Spectral gap of a quantum graph with seven vertices and 14 wires

The wires are AE, BC, CE, CF, EG of length 1; BD of length 2; AB, AG, BF, CG, DG of length 3; AF, CD, DE of length 4. The Hamiltonian is −d²/dx², with ψ continuous and outgoing slopes that add up to zero at each vertex, so λ₁ = 0. Bound the gap λ₂. How far does it fall when a wire is cut at its midpoint?

Bounds are rounded outwards (lower ones down, upper ones up). Percentages and ratios come from the printed bounds.

No single cut disconnects the graph, so rearrangement compares it with a ring of the same length 34: λ₂ ≥ π²/289 ≥ 0.0341.

From above, take ψ linear on each wire, with A = −4, B = −1, C = −1, D = 8, E = 0, F = −5, G = 1.

wire | ℓ | ∫ψ′² | ∫ψ | ∫ψ²
AB | 3 | 3 | −15/2 | 21
AE | 1 | 16 | −2 | 16/3
AF | 4 | 1/4 | −18 | 244/3
AG | 3 | 25/3 | −9/2 | 13
BC | 1 | 0 | −1 | 1
BD | 2 | 81/2 | 7 | 38
BF | 3 | 16/3 | −9 | 31
CD | 4 | 81/4 | 14 | 76
CE | 1 | 1 | −1/2 | 1/3
CF | 1 | 16 | −3 | 31/3
CG | 3 | 4/3 | 0 | 1
DE | 4 | 16 | 16 | 256/3
DG | 3 | 49/3 | 27/2 | 73
EG | 1 | 1 | 1/2 | 1/3
all | 34 | 436/3 | 11/2 | 437

With its mean removed, λ₂ ≤ (436/3)/(437 − (11/2)²/34) = 59296/177933 ≤ 0.3333.

On all such functions, ∫ψ′² − 0.33∫ψ² has the diagonal (0.7067, 1.177, 2.483, −0.09667, 2.48, 0.7033, 0.9) and the off-diagonals −1.055 for ℓ = 1, −0.61 for ℓ = 2, −0.4983 for ℓ = 3 and −0.47 for ℓ = 4. Of its pivots 0.707, 0.825, 1.13, −1.92, 2.11, 0.085, 0.479, one is negative, so these functions' gap exceeds 0.33. The rest of a general ψ vanishes at the vertices, adds its energy without a cross term, and costs at least π²/16. By Cauchy–Schwarz, 1/λ₂ ≤ 1/0.33 + 16/π², so λ₂ ≥ 0.2149. Dividing the wires into equal elements, the same two arguments give:

length | nodes | lower | upper | width/upper | time
1 | 27 | 0.2494 | 0.2560 | 2.6% | 2 ms
1/2 | 61 | 0.2503 | 0.2520 | 0.67% | 3 ms
1/4 | 129 | 0.25056 | 0.25097 | 0.16% | 10 ms
1/8 | 265 | 0.250615 | 0.250716 | 0.040% | 50 ms

On a wire of length ℓ, a solution of energy k² is fixed by its end values, which allows an exact count. The number of levels below k² is Σ⌊kℓ/π⌋ plus the number of negative Gaussian pivots of the vertex matrix with diagonal Σ cot kℓ and off-diagonals −1/sin kℓ.

Here every kℓ is below π, so only the pivots count.

k | pivots, A to G | count
0.50063 | 1.51, 1.94, 2.85, −2.92, 4.99, 0.074, 0.0052 | 1
0.50064 | 1.50, 1.94, 2.85, −2.92, 4.99, 0.074, −0.013 | 2

The count alone gives 0.250630 ≤ λ₂ ≤ 0.250641, and its lower bound is 7.3 times the first one.

A cut only removes a constraint, so it cannot raise λ₂. The same count is repeated for each wire.

cut | trial ψ at its vertices | new λ₂ ≥ | new λ₂ ≤ | change of midpoint
BD | −1, 8 | 0.15933 | 0.15935 | −36%
CD | −1, 8 | 0.18901 | 0.18902 | −25%
DE | 8, 0 | 0.18901 | 0.18902 | −25%
DG | 8, 1 | 0.18149 | 0.18150 | −28%
AG | −4, 1 | 0.21720 | 0.21721 | −13%
AE | −4, 0 | 0.18379 | 0.18380 | −27%
BF | −1, −5 | 0.22477 | 0.22478 | −10%
CF | −1, −5 | 0.15671 | 0.15672 | −37%
AB | −4, −1 | 0.21412 | 0.21413 | −15%
CG | −1, 1 | 0.23726 | 0.23727 | −5.3%
AF | −4, −5 | 0.20527 | 0.20528 | −18%
CE | −1, 0 | 0.22068 | 0.22069 | −12%
EG | 0, 1 | 0.23779 | 0.23780 | −5.1%
BC | −1, −1 | 0.25029 | 0.25030 | −0.14%

Among these, the largest fall is 37%, for CF.